Frustrating spins 1/2 on a 13-site fragment of the face-centred cubic lattice

All 13 sites have spin s = 1/2. H = Σ J Sᵢ·Sⱼ over 18 bonds:
J = 1 on 1–4, 2–4, 3–6, 3–7, 4–7, 4–8, 5–8, 5–9, 7–11, 8–12, 10–11, 12–13
J = x on 6–7, 6–10, 7–10, 8–9, 8–13, 9–13
As x rises from 0, bound the first point x* at which the ground state's total spin changes.

Bounds are rounded outwards (lower ones down, upper ones up), and the intercepts and slopes of the states' lines are rounded up. Percentages come from the printed bounds.

Write H = A + xB. For x ≤ 0, Lieb–Mattis applies to the sublattices {1,2,6…10,13} and {3,4,5,11,12}, of spins 8×1/2 = 4 and 5×1/2 = 5/2, so S = 3/2. Let E be the lowest energy with S = 3/2, and F that of the other 6 sectors. Certified diagonalization (0.2 s) gives, at x = 0:
S | multiplets | energy ≥ | slope ⟨B⟩ ≤
1/2 | 429 | −4.976 | 1.126
3/2 | 572 | −5.187 | 1.063
5/2 | 429 | −4.080 | 1.199
7/2 | 208 | −2.930 | 1.231
9/2 | 65 | −1.580 | 0.913
The 2 sectors left out have energy ≥ 0.249.

Split B into solvable pieces, with S(…) summing spins:
  0.5 S(6,7,10)² ≥ 0.5×(1/2)×(3/2) = 0.375; likewise S(8,9,13)²
Subtract the squares' s(s+1) terms, 3×0.75 = 2.25. So B ≥ 2×0.375 − 2.25 = −1.5. By Weyl, F ≥ −4.976 − 1.5x while E's state at x = 0 gives E ≤ −5.186 + 1.063x, so x* ≥ 0.21/2.563 ≥ 0.0819.

E and F are concave, so they lie above their chords and below their states' lines ⟨A⟩ + x⟨B⟩. The spin holds while one of E's lines is under F's chords, and has changed once one of F's lines is under E's chords. A coarse scan first finds the spin changed at x = 1, so start there.
x = 1: E ≥ −5.05 with line −3.565 − 1.484x, and F ≥ −5.194 (S = 1/2) with line −3.706 − 1.487x.
  −5.186 + 1.063x minus F's chord is −0.21 at 0 and 1.071 at 1, so x* ≥ 1×0.21/1.281 ≥ 0.16.
  −3.706 − 1.487x minus E's chord is 1.481 at 0 and −0.143 at 1, so x* ≤ 1×1.481/1.624 ≤ 0.92.
x = 0.5: E ≥ −4.761 with line −5.04 + 0.56x, and F ≥ −4.621 (S = 1/2) with line −4.386 − 0.468x.
  [0, 0.5] is safe: at worst, where two of E's lines meet at 0.146/0.503, −4.877 < −4.770.
  −5.04 + 0.56x minus F's chord is −0.139 at 0.5 and 0.714 at 1, so x* ≥ 0.5 + 0.5×0.139/0.853 ≥ 0.58.
  −3.706 − 1.487x minus E's chord is 0.3115 at 0.5 and −0.143 at 1, so x* ≤ 0.5 + 0.5×0.3115/0.4545 ≤ 0.85.
x = 0.7: E ≥ −4.685 with line −4.811 + 0.183x, and F ≥ −4.748 (S = 1/2) with line −3.709 − 1.483x.
  −4.811 + 0.183x minus F's chord is −0.0985 at 0.5 and 0.0651 at 0.7, so x* ≥ 0.5 + 0.2×0.0985/0.1636 ≥ 0.620.
  −4.386 − 0.468x minus E's chord is 0.141 at 0.5 and −0.0286 at 0.7, so x* ≤ 0.5 + 0.2×0.141/0.1696 ≤ 0.667.
x = 0.65: E ≥ −4.696 with line −4.882 + 0.288x, and F ≥ −4.701 (S = 1/2) with line −4.306 − 0.606x.
  −4.882 + 0.288x minus F's chord is −0.117 at 0.5 and 0.0062 at 0.65, so x* ≥ 0.5 + 0.15×0.117/0.1232 ≥ 0.6424.
  −4.306 − 0.606x minus E's chord is 0.152 at 0.5 and −0.0039 at 0.65, so x* ≤ 0.5 + 0.15×0.152/0.1559 ≤ 0.6463.
x = 0.645: E ≥ −4.6974 with line −4.8894 + 0.2978x, and F ≥ −4.6975 (S = 1/2) with line −4.3094 − 0.6014x.
  −4.8894 + 0.2978x minus F's chord is −0.1195 at 0.5 and 0.000181 at 0.645, so x* ≥ 0.5 + 0.145×0.1195/0.119681 ≥ 0.6447.
  −4.3094 − 0.6014x minus E's chord is 0.000097 at 0.645 and −0.00431 at 0.65, so x* ≤ 0.645 + 0.005×0.000097/0.004407 ≤ 0.6452.

So 0.6447 ≤ x* ≤ 0.6452. The width is 0.078% of the lower end, and Weyl's bound reached 13% of that end. To first order in x, S = 9/2 would cross at (−1.58 + 5.187)/(1.063 − 0.913) ≈ 24.0. Classical spins start to cant near 0.167. Further diagonalization finds a ground state with S = 1/2 at x = 0.647, 1, 1.5, 2, 3, 5 and 10.